Completing the square for He₇H¹⁴⁺ as a heptagonal pyramid

Nuclei 1–7 (charge 2) are at height z = 0, 0.575 from the z axis, at azimuths 0°, 360/7°, …, 2160/7°; nucleus 8 (charge 1) is at (0,0,0.4). They are held fixed. An electron in ℝ³, at distances r₁, …, r₈ from them, has H = −½Δ − 2/r₁ − … − 2/r₇ − 1/r₈ in atomic units. We bound its ground energy E from below by an inequality that holds point by point.

Bounds are rounded outwards (lower ones down, upper ones up). Gaps, and the percentages of them closed, come from the printed numbers.

For any real vector field F, ‖∇ψ + Fψ‖² ≥ 0 shows that E is at least the infimum of W = V + ½div F − ½|F|², V being H's potential. With unit vectors uᵢ pointing away from the nuclei, div uᵢ = 2/rᵢ. So F = 2u₁ + 2u₂ + 2u₃ + 2u₄ + 2u₅ + 2u₆ + 2u₇ + u₈ cancels V exactly, but reaches |F| = 15 far away and proves only E ≥ −112.5.

The point group C₇v makes the sites within {1–7} equivalent. The distances are
site | to 1 | to 2 | to 3 | to 4 | to 5 | to 6 | to 7 | to 8
1 | 0 | 0.499 | 0.899 | 1.12 | 1.12 | 0.899 | 0.499 | 0.7004
8 | 0.7004 | 0.7004 | 0.7004 | 0.7004 | 0.7004 | 0.7004 | 0.7004 | 0

Keep those cusps but let F = Σ fᵢuᵢ weaken with tᵢ = rᵢ/(rᵢ + 0.6). Then V + ½div F = Σ [(fᵢ − Zᵢ)/rᵢ + ½uᵢ·∇fᵢ], Zᵢ being the charges. Tuning the coefficients, and then searching among round ones nearby, gives
f₁ = 2 − 3.7t₁ − 5.9t₁² + 2.4t₁(t₂+t₇) + 2.7t₁(t₃+t₆) − 1.2t₁(t₄+t₅) + 0.6t₁t₈,
f₈ = 1 − 2.2t₈ − 2.5t₈² + 0.6t₈(t₁+t₂+t₃+t₄+t₅+t₆+t₇),
and the others by symmetry. Far away every t is 1, so Σ fᵢ = 7×0.8 + 0.5 = 6.1 and W = −18.605. At some nearer points, in floating point, with W from the two rounded columns before it:
point | all tᵢ | all fᵢ | V + ½div F | ½F² | W
centroid | 0.49 0.49 0.49 0.49 0.49 0.49 0.49 0.37 | 0.75 0.75 0.75 0.75 0.75 0.75 0.75 0.61 | −22.298 | 0.012 | −22.310
midway 1–2 | 0.29 0.29 0.53 0.62 0.65 0.62 0.53 0.52 | 1.55 1.55 0.31 0.29 0.68 0.29 0.31 0.28 | −19.228 | 1.590 | −20.818
midway 1–8 | 0.37 0.45 0.55 0.59 0.59 0.55 0.45 0.37 | 1.28 0.87 0.46 0.51 0.51 0.46 0.87 0.63 | −20.711 | 1.458 | −22.169
midway 1–3 | 0.43 0.27 0.43 0.55 0.60 0.60 0.55 0.47 | 0.89 1.63 0.89 0.32 0.56 0.56 0.32 0.38 | −21.492 | 0.047 | −21.539
midway 1–4 | 0.48 0.44 0.44 0.48 0.52 0.54 0.52 0.41 | 0.76 0.97 0.97 0.76 0.63 0.62 0.63 0.52 | −22.121 | 0.125 | −22.246
At a nucleus W stays finite, but can depend on the direction of approach: −19.91 ± 1.59 at 1 and −21.03 ± 1.16 at 8. The lowest value that a search finds is −22.361, at the distances 0.74, 0.74, 0.74, 0.74, 0.74, 0.74, 0.74, 0.060 from the nuclei. Points prove nothing between them, so interval arithmetic covers space, up to symmetry, with about 50000 boxes, and proves W ≥ −22.37 in all of them and beyond. Hence E ≥ −22.37.

W is concave in the coefficients, so tuning them is a convex problem. The proved floors below come from unrounded coefficients, tuned with a penalty on their size and a margin far away to spare boxes; the last column is the optimum without those, on sample points and uncertified. If ten million boxes give no proof, the penalty is raised, and the table counts only the last try. Gaps are measured from the top of −21.6404 ≤ E ≤ −21.6348, which 18 Sturmian shells give in 1.9 s.
terms in fᵢ | coefficients | E ≥ | gap/(−E) | boxes | time | optimum
tᵢ | 2 | −29.4 | 36% | 1000 | 0.6 s | −29.3
up to tᵢ² | 4 | −29 | 34% | 2000 | 0.2 s | −28.7
up to tᵢ⁴ | 8 | −23.8 | 10% | 20000 | 0.4 s | −23.7
up to tᵢ², tᵢtⱼ | 9 | −22.26 | 2.9% | 200000 | 1.7 s | −22.20
up to tᵢ³, tᵢtⱼ | 11 | −21.81 | 0.81% | 1000000 | 8.1 s | −21.80
up to tᵢ⁴, tᵢtⱼ, tᵢ²tⱼ, tᵢtⱼ² | 23 | −21.74 | 0.49% | 3000000 | 25 s | −21.71

From the optimum −28.7, two more powers of tᵢ close 71% of the gap, and the products tᵢtⱼ instead close 92%. In the second row, 80% of the optimum's Lagrange multipliers sit within 0.03 of {1–7}, where W swings over −24.63 ± 4.08 with the direction. With the products that swing is ± 1.58. Leaving out one product and its symmetric partners lowers the optimum −22.20 to −22.64 for t₁t₈ (0.7004 apart), but widens the fourth row's optimal gap by under a fifth for t₁t₂ (0.499 apart), t₁t₃ (0.899 apart) or t₁t₄ (1.12 apart).